A parabolic quantum dot with Rashba coupling in a magnetic field

An electron in the continuum plane has H = ½π² + 18r² + 2(σ_xπ_y − σ_yπ_x) − 0.25σ_z, with π = p + 1.75(−y, x) for a field B = 3.5, Pauli matrices σ and ħ = m = e = 1. Enclose E, the second level with J = L_z + σ_z/2 = 3/2.

Bounds, including intermediate ones, are rounded outwards (lower ones down, upper ones up). Relative gaps and percentages come from the printed numbers.

The Fock–Darwin frequencies are Ω = √(36 + 3.0625) = 6.25 and Ω ± B/2 = 8 and 4.5. With n₊ and n₋ circular quanta, L_z = n₊ − n₋ and the energy is 6.25 + 8n₊ + 4.5n₋ − 0.25σ_z. The coupling raises n₊ while turning ↑ to ↓, with the squared element (2·8)²(n₊ + 1)/6.25 = 40.96(n₊ + 1), and raises n₋ while turning ↓ to ↑, with 12.96(n₋ + 1). The sector is a chain with energies aᵢ and bonds bᵢ from i to i + 1:
i | n₊, n₋, spin | aᵢ | bᵢ²
0 | 1, 0, ↑ | 14 | 81.92
1 | 2, 0, ↓ | 22.5 | 12.96
2 | 2, 1, ↑ | 26.5 | 122.88
3 | 3, 1, ↓ | 35 | 25.92
4 | 3, 2, ↑ | 39 | 163.84
5 | 4, 2, ↓ | 47.5 | 38.88
6 | 4, 3, ↑ | 51.5 | 204.8
7 | 5, 3, ↓ | 60 | 51.84
8 | 5, 4, ↑ | 64 | 245.76
9 | 6, 4, ↓ | 72.5 | 64.8

Cutting the chain gives upper bounds. For lower bounds, Cauchy–Schwarz trades each bond b of the tail for shifts −w and −b²/w of its two sites. If the tail then stays above ε, there are at most as many levels below ε as negative pivots dᵢ = aᵢ − ε − bᵢ²/dᵢ₊₁.

Keep 4 sites, with w alternating between 1.8 and 6.1 from b₃ on. Site 4 becomes 39 − 6.1 − 25.92/1.8 ≥ 18.50, and site 5 becomes 47.5 − 1.8 − 163.84/6.1 ≥ 18.84. Every two sites these rise by 5.3 and 5.8. At ε = 17.93:
  d₃ = 17.07 − 1.8 ≈ 15.27
  d₂ = 8.57 − 122.88/15.27 ≈ 0.5228
  d₁ = 4.57 − 12.96/0.5228 ≈ −20.22
  d₀ = −3.93 + 81.92/20.22 ≈ 0.12
With one negative pivot, E ≥ 17.93. The plain cut at ε = 18.49 has
  d₃ = 16.51
  d₂ = 8.01 − 122.88/16.51 ≈ 0.5672
  d₁ = 4.01 − 12.96/0.5672 ≈ −18.84
  d₀ = −4.49 + 81.92/18.84 ≈ −0.14
With two negative pivots, E ≤ 18.49.

Keep 8 sites, with w alternating between 1.3 and 4.7 from b₇ on. Site 8 becomes 64 − 4.7 − 51.84/1.3 ≥ 19.423076, and site 9 becomes 72.5 − 1.3 − 245.76/4.7 ≥ 18.910638. Every two sites these rise by 2.5 and 3.8. At ε = 17.968460:
  d₇ = 42.03154 − 1.3 ≈ 40.73154
  d₆ = 33.53154 − 204.8/40.73154 ≈ 28.5034954
  d₅ = 29.53154 − 38.88/28.5034954 ≈ 28.16749677
  d₄ = 21.03154 − 163.84/28.16749677 ≈ 15.21490669
  d₃ = 17.03154 − 25.92/15.21490669 ≈ 15.327947561
  d₂ = 8.53154 − 122.88/15.327947561 ≈ 0.514811112
  d₁ = 4.53154 − 12.96/0.514811112 ≈ −20.6427418
  d₀ = −3.96846 + 81.92/20.6427418 ≈ 0.0000051
With one negative pivot, E ≥ 17.968460. The plain cut at ε = 17.968513 has
  d₇ = 42.031487
  d₆ = 33.531487 − 204.8/42.03149 ≈ 28.6589
  d₅ = 29.531487 − 38.88/28.6589 ≈ 28.17484
  d₄ = 21.031487 − 163.84/28.17484 ≈ 15.21637
  d₃ = 17.031487 − 25.92/15.21637 ≈ 15.3280584
  d₂ = 8.531487 − 122.88/15.3280584 ≈ 0.5148161
  d₁ = 4.531487 − 12.96/0.5148161 ≈ −20.64255
  d₀ = −3.968513 + 81.92/20.64255 ≈ −0.000011
With two negative pivots, E ≤ 17.968513.

In exact arithmetic, with gaps relative to the oscillator energy 6.25:
sites | first w | lower | upper | relative gap | seconds
2 | 4.9 | 15 | 29 | 2.2 | 0.04
3 | 8.2 | 17.8 | 24.4 | 1.1 | 0.05
4 | 1.8 | 17.93 | 18.49 | 0.090 | 0.05
5 | 5.9 | 17.96 | 18.12 | 0.026 | 0.04
6 | 1.4 | 17.9682 | 17.9775 | 0.0015 | 0.04
8 | 1.3 | 17.968460 | 17.968513 | 8.5e-6 | 0.04
10 | 1.2 | 17.96846232 | 17.96846246 | 2.2e-8 | 0.04

The eigenstate's weights on sites 0 to 7 are about 0.0618, 0.0119, 0.5810, 0.3039, 0.0340, 0.0070, 3.4e-4 and 4.1e-5 (uncertified). They give ⟨σ_z⟩ ≈ 0.354. Second-order perturbation theory from site 1 gives 22.5 + 81.92/8.5 − 12.96/4 ≈ 28.898, which is above the best upper bound by 175% of 6.25.

The lowest level at six values of J:
J | without the coupling | lower | upper
3/2 | 14 | 7.97194 | 7.97195
1/2 | 6 | 2.32738 | 2.32739
−1/2 | 6.5 | 3.40018 | 3.40019
−3/2 | 11 | 6.49239 | 6.49240
−5/2 | 15.5 | 9.89924 | 9.89925
−7/2 | 20 | 13.47123 | 13.47124
Of these, J = 1/2 is the lowest. Any other J has n₊ ≥ 2 or n₋ ≥ 4, so its quanta carry at least 16. Completing squares with a share 0.55 of that energy absorbs the coupling, and leaves at least 6.25 + 0.45·16 + min(−0.25 − 5.12/0.55, 0.25 − 2.88/0.55) ≥ 3.890, so J = 1/2 is the ground state.